Saturation field of competing exchange on the pendant-spin Cairo pentagonal lattice, J = (1, 1, 1, −1)

Spins 1/2 sit on the infinite Cairo pentagonal lattice with one extra site hanging from every site. Its 2D cell has twelve sites (A1, A2, B1 to B4, C1, C2, D1 to D4), and B3(1,0) is B3 shifted by (1,0) cells. Each cell's 16 bonds form four symmetry classes:
class 1, J₁ = 1: A1–B1, A1–B2, A1–B3(1,0), A1–B4, A2–B1(0,1), A2–B2(−1,1), A2–B3, A2–B4 (making a connected net)
class 2, J₂ = 1: B1–B3, B2–B4(0,−1) (making dimers)
class 3, J₃ = 1: A1–C1, A2–C2 (to the pendant sites, making dimers)
class 4, J₄ = −1: B1–D3, B2–D4, B3–D1, B4–D2 (to the pendant sites, making dimers)
H = Σ J Sᵢ·Sⱼ − h Σ Sᶻᵢ counts each bond once, with ħ = 1. Bound h*, the least h at which the fully polarized state is a ground state.

Bounds are rounded outwards (lower ones down, upper ones up). Gaps come from the printed bounds.

Let p₁, p₂, p₃, p₄ average the singlet projector Π = 1/4 − S·S by class, and n average ν = 1/2 − Sᶻ. A cell's energy exceeds the polarized state's by −8p₁ − 2p₂ − 2p₃ + 4p₄ + 12hn. Since 0 ≤ Πᵢⱼ ≤ νᵢ + νⱼ, and the antiferromagnetic couplings sum to 5 at A1, 3 at B1, 1 at C1 and 0 at D1, h* ≤ 5.

Give a magnon, or one flipped spin, the amplitudes u = 6, 6, −2, −2, −2, −2, −1, −1, 0, 0, 0, 0 on A1, A2, B1, B2, B3, B4, C1, C2, D1, D2, D3, D4 in every cell. A bond's Π is then (Δu)²/2, and by class Σ(Δu)² is 8 × 8² = 512, 0, 2 × 7² = 98 and 4 × 2² = 16. So h* ≥ (512 + 98 − 16)/(2 × 90) = 33/10 = 3.3.

This optimized state lies below the polarized one for h under its entry, by interval arithmetic.
state | h* ≥
one magnon, with Bloch phases (0°, 0°) per cell | 3.315
A search for compact bound states of two, three or four magnons found none that beats one magnon.

Spread the coefficients of −8p₁ − 2p₂ − 2p₃ + 4p₄ + 12hn over a cluster to make an operator W, perhaps with added terms whose weights cancel over equivalent places. If W ≥ 0, then summing its symmetry copies shows that no state lies below the polarized one, so h* ≤ h. Here are three of 38 clusters tried with tuned weights, each the best trade-off of bound and simplicity in its size range:
I, a class-1 bond with three of its seven neighbours: A1, B1, C1, D3, B3
II, a pentagon with four of its twelve neighbours: A1, B1, B3, A2, B4, D1, D3, C1, C2
III, a pentagon with seven of its twelve neighbours: A1, B1, B3, A2, B4, D2, D1, D3, C1, C2, A1(−1,0), A2(0,−1)
The table has the best h at which a search by Newton's method certified each, to 0.001, with the number of free weights in brackets.
cluster | sites | equal weights | tuned weights | added pair terms | added three-site terms | gap relative to 3.315 | seconds
I | 5 | 4.171 | 3.575 (1) | none free | none free | 7.8% | 0.4
II | 9 | 3.537 | 3.340 (2) | 3.340 (6) | 3.340 (10) | 0.75% | 1
III | 12 | 4.337 | 3.340 (6) | 3.316 (30) | not run | 0.030% | 4

At h = 3.34, number the sites of II from 1 to 9 and share out these weights evenly:
Π, class 1, total −8: −4 over 1–2, 3–4; −4 over 1–5, 4–5
Π, class 2, total −2: −2 over 2–3
Π, class 3, total −2: −2 over 1–8, 4–9
Π, class 4, total 4: 4 over 2–7, 3–6
ν, A sites, total 6.68: 6.68 over 1, 4
ν, B sites, total 13.36: 6.924 over 2, 3; 6.436 over 5
ν, C sites, total 6.68: 6.68 over 8, 9
ν, D sites, total 13.36: 13.36 over 6, 7
With 1 to 6 flipped spins, W's lowest levels are 0.00069, 0.26, 3.6, 7.4, 12, 18, and no other sector of flipped spins goes below the least of them. Interval Cholesky factorization proves W ≥ 0.00068 outside the polarized state, where it vanishes, so h* ≤ 3.34.

The best upper bound is the table's entry for III with added pair terms, whose certificate isn't printed. So 3.315 ≤ h* ≤ 3.316. The two sides are only 0.001 apart.